Building a superpotential for a potential that changes its power, one function at a time

In the continuum in three dimensions, H = −∇² + V(r) (ħ = 1, mass ½), with V(r) = 0.5r arctan(r). Bound the lowest level E with ℓ = 3 and with ℓ = 6 by factorizing H. Errors are relative to the kinetic energy.

Bounds are rounded outwards (lower ones down, upper ones up). Errors come from the printed numbers, unless stated otherwise.

For ℓ = 3 and any φ(r), let A = d/dr − 4/r + φ. On reduced radial functions H = A†A + L, where L = V + φ′ + 8φ/r − φ², so E ≥ inf L (Barta), as A†A ≥ 0. If the solution of Au = 0 has a finite norm and energy, it gives the upper bound ⟨L⟩. Maximizing inf L is a convex problem. Of 32 candidate terms, each step adds the one that does best and can be rounded and proved in interval arithmetic, with near ties going to the shorter formula. A few of the others, picked by rank, are compared with it, using unrounded and uncertified optima. The tables give each step's bounds, L at a few radii, and the time to round and prove the lower bound. Errors are measured from the middle of the node count's interval.

1. Alone, r e^(−0.1r) leaves an error of 2.6%. Using r/√(25 + r²) instead would make it 1.8 times as large, and using √r instead would make it 2.2 times as large. With φ = 0.46r e^(−0.1r), L = 0.5r arctan(r) + 4.14e^(−0.1r) − 0.046r e^(−0.1r) − 0.2116r²e^(−0.2r) ≥ 3.777, tightest at r ≈ 3.7.
2. Adding r e^(−0.04r²) removes 91% of the error. That gain would be 89% as large with r/(25 + r²), under 1% with e^(−r) and under 1% with a constant. With φ = 0.535r e^(−0.1r) − 0.0824r e^(−0.04r²), L = 0.5r arctan(r) + 4.815e^(−0.1r) − 0.0535r e^(−0.1r) − 0.286225r²e^(−0.2r) − 0.7416e^(−0.04r²) + 0.006592r²e^(−0.04r²) + 0.088168r²e^(−0.02r(5 + 2r)) − 0.00678976r²e^(−0.08r²) ≥ 3.8107, tightest at r ≈ 2.1 and 4.2.
3. Adding r/(25 + r²) removes 44% of the error. That gain would be 88% as large with r e^(−0.01r²), 44% with a constant and 33% with 1/r. With φ = 0.47r e^(−0.1r) − 0.16r e^(−0.04r²) + 3.49r/(25 + r²), φ′ = 0.047(10 − r)e^(−0.1r) + 0.0064(2r² − 25)e^(−0.04r²) − 3.49(5 + r)(r − 5)/(25 + r²)² and L ≥ 3.8122, tightest at r ≈ 2.8 and 4.9.

A validated node count gives 3.81407 < E < 3.81408, with a kinetic energy near 1.42.
step | lower | error | upper | error | L(2) | L(2.7) | L(3.6) | L(4.6) | L(6) | time
1 | 3.777 | 2.6% | u ∉ L² | – | 3.854 | 3.808 | 3.778 | 3.816 | 4.043 | 30 ms
2 | 3.8107 | 0.24% | u ∉ L² | – | 3.8111 | 3.8120 | 3.8119 | 3.8116 | 3.8593 | 70 ms
3 | 3.8122 | 0.13% | u ∉ L² | – | 3.8158 | 3.8123 | 3.8135 | 3.8126 | 3.8319 | 0.1 s

Refitting without one term multiplies the final unrounded error by 10 (r e^(−0.1r)), 4.0 (r e^(−0.04r²)) and 1.9 (r/(25 + r²)). At step 3 the dual optimum (uncertified), the lowest-energy distribution that these terms can't rule out, puts probabilities 0.58 and 0.42 at r ≈ 2.90 and 4.72. Its ⟨r⟩ ≈ 3.66 and ⟨V⟩ ≈ 2.39 compare with the true 3.66 and 2.39.

For ℓ = 6, L = V + φ′ + 14φ/r − φ².

1. Alone, √r leaves an error of 3.3%. Using r e^(−0.1r) instead would make it 1.1 times as large, and using √(1 + r) instead would make it 1.3 times as large. With φ = 0.63√r, L = 9.135/√r − 0.3969r + 0.5r arctan(r) ≥ 5.532, tightest at r ≈ 5.2. Here u = r⁷ exp(−0.42r^(3/2)).
2. Adding r/(400 + r²) removes 98% of the error. That gain would be 99% as large with r e^(−0.0025r²). With φ = 0.23√r + 73.71r/(400 + r²), L = 3.335/√r − 0.0529r + 0.5r arctan(r) + 1105.65/(400 + r²) − 33.9066r^(3/2)/(400 + r²) − 5580.5841r²/(400 + r²)² ≥ 5.597, tightest at r ≈ 4.2 and 6.2. Here u = r⁷ (400 + r²)^(−36.855) exp(−23r^(3/2)/150).
3. Adding r/√(1 + r²) removes 70% of the error. That gain would be 76% as large with r e^(−0.25r²). With φ = 0.8√r + 14.7r/(400 + r²) − 0.59237r/√(1 + r²), φ′ = 0.4/√r − 14.7(20 + r)(r − 20)/(400 + r²)² − 0.59237/(1 + r²)^(3/2) and L ≥ 5.59795, tightest at r ≈ 3.7 and 5.7.

A validated node count gives 5.59835171 < E < 5.59835172, with a kinetic energy near 2.03.
step | lower | error | upper | error | L(3) | L(4.1) | L(5.1) | L(6.2) | L(8) | time
1 | 5.532 | 3.3% | 5.6035 | 0.25% | 5.957 | 5.614 | 5.533 | 5.582 | 5.840 | 20 ms
2 | 5.597 | 0.067% | 5.5983599 | 0.00040% | 5.6126 | 5.5972 | 5.5976 | 5.5971 | 5.6121 | 70 ms
3 | 5.59795 | 0.020% | 5.5983528 | 0.000053% | 5.59942 | 5.59805 | 5.59805 | 5.59814 | 5.60498 | 0.1 s

At step 3 the dual optimum (uncertified), the lowest-energy distribution that these terms can't rule out, puts probabilities 0.25 and 0.75 at r ≈ 3.6 and 5.7. Its ⟨r⟩ ≈ 5.18 and ⟨V⟩ ≈ 3.57 compare with the true 5.18 and 3.57.